The 4fπ level of C⁵⁺ beside an antiproton at R = 2.5 bohr

An electron in ℝ³ has H = −½Δ − 6/r_A + 1/r_B in atomic units, with A and B fixed 2.5 apart. In ξ = (r_A+r_B)/2.5 and η = (r_B−r_A)/2.5, 4fπ has axial angular momentum m = 1, no node in ξ and 2 nodes in η. We enclose the 4fπ eigenvalue E.

Bounds are rounded outwards (lower ones down, upper ones up). Gaps and percentages come from the printed numbers, unless stated otherwise.

At R = 0 the level is the 4f state of charge 5, at −25/32. At large R, 4fπ becomes A's n = 4 parabolic state with n₁ = 0, n₂ = 2, at −9/8.

With E = −(8/25)p², 2r_Ar_B(H−E) splits into
X = −∂(ξ²−1)∂ + 1/(ξ²−1) + p²(ξ²−1) − 12.5ξ on ξ > 1 and Y = −∂(1−η²)∂ + 1/(1−η²) + p²(1−η²) − 17.5η on |η| < 1.
Let α be X's lowest eigenvalue, and β Y's third. Both grow with p, and they cancel at the p of 4fπ. So any p and λ with α ≥ λ ≥ −β prove E ≥ −(8/25)p², and the reverse inequalities prove the reverse.

For a lower bound take p = 1.55 and λ = −14.65, and put ν = 12.5/2p = 125/31 and x = 3.1(ξ−1). Expand in Laguerre functions, f = √x e^(−x/2) Σ cₖLₖ⁽¹⁾(x), whose squared norms go as the binomials C(k+1,1). X is the diagonal 6.2(k+1) − ν(ν−1) − 12.5, plus D†D with D = x d/dx + x/2 − 94/31, minus 1.55/(x+6.2). D†D is a sum of squares that link neighbouring k. The last term is −1/4 plus more squares, since f²x/(x+6.2) is the minimum of (f−d)² + xd²/6.2 over a second series d with coefficients dₖ. Dropping the squares that reach k ≥ 3 can only lower X + 14.65. It leaves a diagonal tail ≥ 14.4 and this form, exact in the proof and rounded here:
−4.127c₀² + 4.146c₁² + 24.82c₂² + (2.532c₀ + 2c₁)² + 2(1.532c₁ + 3c₂)² + 0.25(c₀ − d₀)² + 0.5(c₁ − d₁)² + 0.75(c₂ − d₂)² + 0.08065(d₀ − d₁)² + 0.2419(d₁ − d₂)².
Gaussian elimination, here and below on the exact form, gives the pivots 0.331 (d₀), 2.35 (c₀), 0.801 (d₁), 2.24 (c₁), 0.913 (d₂), 5.77 (c₂). Each negative one counts an eigenvalue under λ, and with no negative pivot, α ≥ −14.65.

On series Σ (2l+1)uₗPₗ⁽¹⁾(η) of associated Legendre functions, Y − 14.65 has the form Σ C(l+1,2)[(2l+1)(l²+l−32.15)uₗ² + 17.5(l+2)(uₗ−uₗ₊₁)² + 2.4025(l+2)(l+3)(uₗ−uₗ₊₂)²/(2l+3)]. Dropping the squares that reach l ≥ 9 leaves a tail ≥ 57.85 and this symmetric 8×8 band matrix:
l | diagonal | to l+1 | to l+2 | pivot
1 | −32.18 | −52.5 | −5.766 | −32.2
2 | −109.2 | −210 | −20.59 | −23.5
3 | −57.48 | −525 | −48.05 | 1655
4 | 593.8 | −1050 | −91.73 | 538
5 | 2736 | −1838 | −155.2 | 646
6 | 7800 | −2940 | −242.2 | 1479
7 | 17522 | −4410 | – | 9554
8 | 29040 | – | – | 26415
With 2 negative pivots, β ≥ 14.65 and E ≥ −(8/25)(1.55)² ≥ −0.7688.

For an upper bound keep every square, but set the coefficients with k ≥ 3 or l ≥ 9 to zero, which can only raise α and β. At p = 1.54, λ = −14.7 and ν = 625/154, X + 14.7 gives
−4.303c₀² + 3.715c₁² + 24.05c₂² + (2.558c₀ + 2c₁)² + 2(1.558c₁ + 3c₂)² + 3(0.5584c₂)² + 0.25(c₀ − d₀)² + 0.5(c₁ − d₁)² + 0.75(c₂ − d₂)² + 0.08117(d₀ − d₁)² + 0.2435(d₁ − d₂)² + 0.4870d₂²,
which is about −4.8 at (d₀, c₀, d₁, c₁, d₂, c₂) = (5, 8, −2, −4, 0, 1), so α < −14.7. Y − 14.7 gives Σ C(l+1,2)[(2l+1)(l²+l−32.2)uₗ² + 17.5(l+2)(uₗ−uₗ₊₁)² + 2.3716(l+2)(l+3)(uₗ−uₗ₊₂)²/(2l+3)]:
l | diagonal | to l+1 | to l+2 | pivot
1 | −32.41 | −52.5 | −5.692 | −32.4
2 | −110.2 | −210 | −20.33 | −25.1
3 | −60.28 | −525 | −47.43 | 1545
4 | 587.9 | −1050 | −90.55 | 519
5 | 2725 | −1838 | −153.2 | 555
6 | 7783 | −2940 | −239.1 | 400
7 | 17851 | −4410 | – | −12788
8 | 35801 | – | – | 38963
With 3 negative pivots, β < 14.7 and E < −0.7589.

Keeping N Laguerre and L Legendre terms, and tuning p, gives these bounds on E. The spreads are the distances between the two bounds on α, and on β, at the true p.
N | L | α spread | β spread | lower | upper | gap/(−E) | time
0 | 0 | – | – | −7.00 | none | – | 6 ms
2 | 4 | 0.8 | 4 | −0.936 | −0.652 | 37% | 9 ms
3 | 6 | 0.006 | 0.4 | −0.785 | −0.761 | 3.1% | 8 ms
3 | 8 | 0.006 | 0.001 | −0.76375 | −0.76335 | 0.052% | 8 ms
4 | 10 | 2×10⁻⁵ | 9×10⁻⁷ | −0.7634978 | −0.7634966 | 0.00016% | 9 ms
5 | 10 | 5×10⁻⁷ | 9×10⁻⁷ | −0.763497192 | −0.763497115 | 1.0×10⁻⁵% | 8 ms
6 | 12 | 3×10⁻⁸ | 2×10⁻¹⁰ | −0.7634971301 | −0.7634971286 | 2.0×10⁻⁷% | 8 ms
The first row, with no squares, solves 4p + 6.25/p − 39.0625/p² = 18.25. With long cuts but one whole group of squares omitted, the bound is −3.59 without 17.5(1−η) (370% too low), −0.965 without D†D (26% too low), −0.873 without p²(1−η²) (14% too low) and −0.7686 without the differences of the dₖ (0.67% too low).

Uncertified, the eigenfunctions of X and Y for 4fπ have ⟨ξ⟩ = 2.398, ⟨ξ²⟩ = 6.377, ⟨η⟩ = −0.014 and ⟨η²⟩ = 0.326. So ⟨1/r_A⟩ = (4/5)(2.398 − 0.014)/(6.377 − 0.326) = 0.315, ⟨1/r_B⟩ = (4/5)(2.398 + 0.014)/(6.377 − 0.326) = 0.319. Their unrounded values give ⟨−½Δ⟩ = 0.809 and, by the virial theorem, dE/dR = −0.018.

Going through the united atom's n = 4 shell, cuts that reach a gap of 0.01% before rounding give:
level | ξ, η nodes | p | N | L | E
4sσ | 3, 0 | 1.7 | 7 | 7 | [−0.94594, −0.94589]
4pσ | 2, 1 | 1.7 | 5 | 8 | [−0.89364, −0.89358]
4pπ | 2, 0 | 1.7 | 5 | 7 | [−0.92323, −0.92319]
4dσ | 1, 2 | 1.6 | 4 | 9 | [−0.78254, −0.78250]
4dπ | 1, 1 | 1.6 | 4 | 8 | [−0.85423, −0.85420]
4dδ | 1, 0 | 1.7 | 4 | 6 | [−0.89389, −0.89380]
4fσ | 0, 3 | 1.5 | 4 | 10 | [−0.68680, −0.68678]
4fπ | 0, 2 | 1.5 | 4 | 8 | [−0.76357, −0.76349]
4fδ | 0, 1 | 1.6 | 3 | 7 | [−0.82056, −0.82050]
4fφ | 0, 0 | 1.6 | 3 | 6 | [−0.86099, −0.86096]
This proves 4sσ < 4pπ < 4dδ < 4pσ < 4fφ < 4dπ < 4fδ < 4dσ < 4fπ < 4fσ.